Whole electrons as constraints: CaBr as its bond stretches, (7e, 7o)

The bond length is set to r = 2.59, 5.2, 6.5 and 8.3 Å. At each point H is the Coulomb Hamiltonian of 7 electrons in the 7 active orbitals of a ²A₁ CASSCF/cc-pVDZ solution, with 24 inner orbitals (13 a₁, 1 a₂, 5 b₁, 5 b₂) kept full. This finite model is defined by its integrals in double precision, and its lower bounds say nothing about the continuum.

The active orbitals are rotated to diagonalize their Löwdin population on one side of the bond, A (Ca), assigned to A if that exceeds ½, and made natural within each side. At 8.3 Å, A has orbital 1 of these (C2v labels), where outer means beyond the valence shells:
1 (a₁): Ca 4sσ
2 (b₁): Br 4pπ
3 (b₂): Br 4pπ
4 (a₁): Br 4pσ
5 (a₁): outer Br dσ
6 (b₁): outer Br dπ
7 (b₂): outer Br dπ

E(r) is H's lowest doublet eigenvalue, in millihartree (mEh) from −3249.278 hartree, and the stretching energy is E(8.3 Å) − E(2.59 Å). Do the density-matrix lower bounds share out fractions of an electron, and what does it buy to forbid that?

Energy bounds are rounded outwards (lower ones down, upper ones up). The gaps and percentages that follow come from the printed numbers.

⟨H⟩ is linear in the one- and two-electron density matrices (the moments), so its minimum under conditions that every state obeys is a lower bound, here certified in interval arithmetic. The minimizing moments are called the optimum. With annihilators a, occupations n = a†a and their total N, ⟨B†B⟩ ≥ 0 for any linear combination B of monomials aa (D), a†a† (Q) or a†a (G). For aaa (T1) or a†aa (T2), the three-electron terms cancel in ⟨B†B + BB†⟩ ≥ 0. With S_z = S = 1/2, the sum rules are ⟨X(N↑ − 4)⟩ = ⟨X(N↓ − 3)⟩ = ⟨XS₊⟩ = 0 for X = 1 or a†a.

A count K, meaning a sum of occupations with integer coefficients, has integer eigenvalues, so ⟨(K − j)(K − j − 1)⟩ ≥ 0 for every whole j. This cut is linear in the moments. It says that if ⟨K⟩ has the fractional part f, then K's variance is at least f(1 − f), where G only asks for 0.

Full CI gives a numerically exact trial state Ψ, and a stretching energy of 173.578 mEh. Each lower bound below is followed by its gap to the trial energy, as a share of that. N_A counts the active electrons on A, and is listed by its mean and variance (rounded and uncertified).
r | E ≤ | N_A in Ψ | E ≥ by DQG | its N_A | E ≥ by DQG+T1+T2 | its N_A
2.59 Å | 0.237 | 1.007, 0.008 | −3.03 (1.9%) | 1.008, 0.009 | 0.195 (0.024%) | 1.007, 0.008
5.2 Å | 121.421 | 1.015, 0.015 | 118.05 (1.9%) | 1.021, 0.020 | 121.389 (0.018%) | 1.015, 0.015
6.5 Å | 151.912 | 1.009, 0.008 | 148.09 (2.2%) | 1.021, 0.021 | 151.882 (0.017%) | 1.009, 0.008
8.3 Å | 173.815 | 1.012, 0.012 | 169.16 (2.7%) | 1.102, 0.092 | 173.777 (0.022%) | 1.018, 0.017
At 8.3 Å neither optimum clearly breaks the cut for N_A, but other counts can still be too sharp.

At 8.3 Å, Ψ has the leading weights |1222000⟩ 0.970, |2221000⟩ 0.012, |1121110⟩ 0.0035, |1211101⟩ 0.0035 (digits are occupations), and the mean occupations 1.01, 1.99, 1.99, 1.97, 0.01, 0.01, 0.01. The DQG optimum has 1.10, 1.96, 1.96, 1.94, 0.02, 0.01, 0.01. A search over coefficients 0 and ±1 now adds, at first one at a time, cuts that are violated by over 0.001 (n with no arrow counts both spins). Each line describes the optimum under the cuts above it, only the first few are shown, and a sum marked ≈ was taken before rounding. From DQG, each line's cut is the best of up to six tried.

From DQG, where E ≥ 169.16:
K = n₁ + n₄↓ + n₅↓ + n₆↑ + n₇↑ − n₄↑ − n₅↑ − n₆↓ − n₇↓ has the mean 1.060 and the variance 0.041, below 0.060×0.940 = 0.056 (in Ψ, 1.000 and 0.011). Imposing ⟨(K − 1)(K − 2)⟩ ≥ 0 gives E ≥ 169.18, with 0.4% of the gap closed.
K = n₂↑ + n₃↑ + n₄↓ + n₅↓ + n₇↑ − n₄↑ − n₅↑ has the mean 1.955 and the variance 0.032, below 0.955×0.045 = 0.043 (in Ψ, 1.985 and 0.020). Imposing ⟨(K − 1)(K − 2)⟩ ≥ 0 gives E ≥ 169.27, with 2.4% of the gap closed so far.
K = n₁ + n₆↑ + n₇↑ − n₆↓ − n₇↓ has the mean 1.103 and the variance 0.082, below 0.103×0.897 = 0.092 (in Ψ, 1.012 and 0.022). Imposing ⟨(K − 1)(K − 2)⟩ ≥ 0 gives E ≥ 169.34, with 3.9% of the gap closed so far.
K = n₁ + n₂↑ + n₄↓ + n₅ + n₆↑ has the mean 3.0622 and the variance 0.0524, below 0.0622×0.9378 = 0.0583 (in Ψ, 3.0051 and 0.0092). Imposing ⟨(K − 3)(K − 4)⟩ ≥ 0 gains next to nothing.
K = n₁ + n₂↓ + n₄↑ + n₅↑ + n₆↓ + n₇↑ − n₂↑ − n₆↑ has the mean 2.0643 and the variance 0.0513, below 0.0643×0.9357 = 0.0602 (in Ψ, 2.0154 and 0.0202). Imposing ⟨(K − 2)(K − 3)⟩ ≥ 0 gives E ≥ 169.36, with 4.3% of the gap closed so far.

At 5.2 Å, the orbitals are 1 [Ca 4sσ, a₁], 2 [Br 4pπ, b₁], 3 [Br 4pπ, b₂], 4 [Br 4pσ, a₁], 5 [outer Br dσ, a₁], 6 [outer Br dπ, b₁] and 7 [outer Br dπ, b₂], with the first on A. Ψ has the leading weights |1222000⟩ 0.967, |2221000⟩ 0.015, |1121110⟩ 0.0035, |1211101⟩ 0.0035, and the mean occupations 1.02, 1.99, 1.99, 1.97, 0.01, 0.01, 0.01. The DQG optimum has 1.02, 1.99, 1.99, 1.97, 0.02, 0.01, 0.01.

From DQG, where E ≥ 118.05:
K = n₄↑ + n₅↑ − n₄↓ − n₅↓ has the mean 0.0179 and the variance 0.0161, below 0.0179×0.9821 = 0.0176 (in Ψ, 0.0151 and 0.0155). Imposing ⟨K(K − 1)⟩ ≥ 0 gives E ≥ 118.08, with 0.9% of the gap closed.
K = n₁ + n₅↓ + n₆↑ + n₇↑ − n₆↓ − n₇↓ has the mean 1.0274 and the variance 0.0238, below 0.0274×0.9726 = 0.0266 (in Ψ, 1.0218 and 0.0298). Imposing ⟨(K − 1)(K − 2)⟩ ≥ 0 gains next to nothing.
K = n₂ + n₄↑ + n₆ has the mean 2.9904 and the variance 0.0082, below 0.9904×0.0096 = 0.0095 (in Ψ, 2.9932 and 0.0104). Imposing ⟨(K − 2)(K − 3)⟩ ≥ 0 gives E ≥ 118.09, with 1.2% of the gap closed so far.
K = n₃ + n₄↑ + n₇ has the mean 2.9904 and the variance 0.0078, below 0.9904×0.0096 = 0.0095 (in Ψ, 2.9932 and 0.0104). Imposing ⟨(K − 2)(K − 3)⟩ ≥ 0 gives E ≥ 118.10, with 1.5% of the gap closed so far.

The lower bounds after up to 39 such cuts each (at most 12 a round), with the share of each gap that the cut for N_A alone closes, and that all of them close (– if the search found none violated by over 0.001 at the start, or there was no gap):
r | DQG and cuts | N_A alone | all cuts | DQG+T1+T2 and cuts | N_A alone | all cuts
2.59 Å | −2.89 (1.8%) | – | 4.3% | 0.195 (0.024%) | – | –
5.2 Å | 118.14 (1.9%) | – | 2.7% | 121.389 (0.018%) | – | –
6.5 Å | 148.27 (2.1%) | – | 4.7% | 151.882 (0.017%) | – | –
8.3 Å | 169.56 (2.5%) | – | 8.6% | 173.777 (0.022%) | – | –

At 8.3 Å, DQG with cuts (22 s, the whole search included) is still looser than DQG+T1+T2 without (6.7 s). In this orbital space the stretching energy is at least 169.16 − 0.237 = 168.923 mEh by DQG, and at least 173.777 − 0.237 = 173.54 by DQG+T1+T2.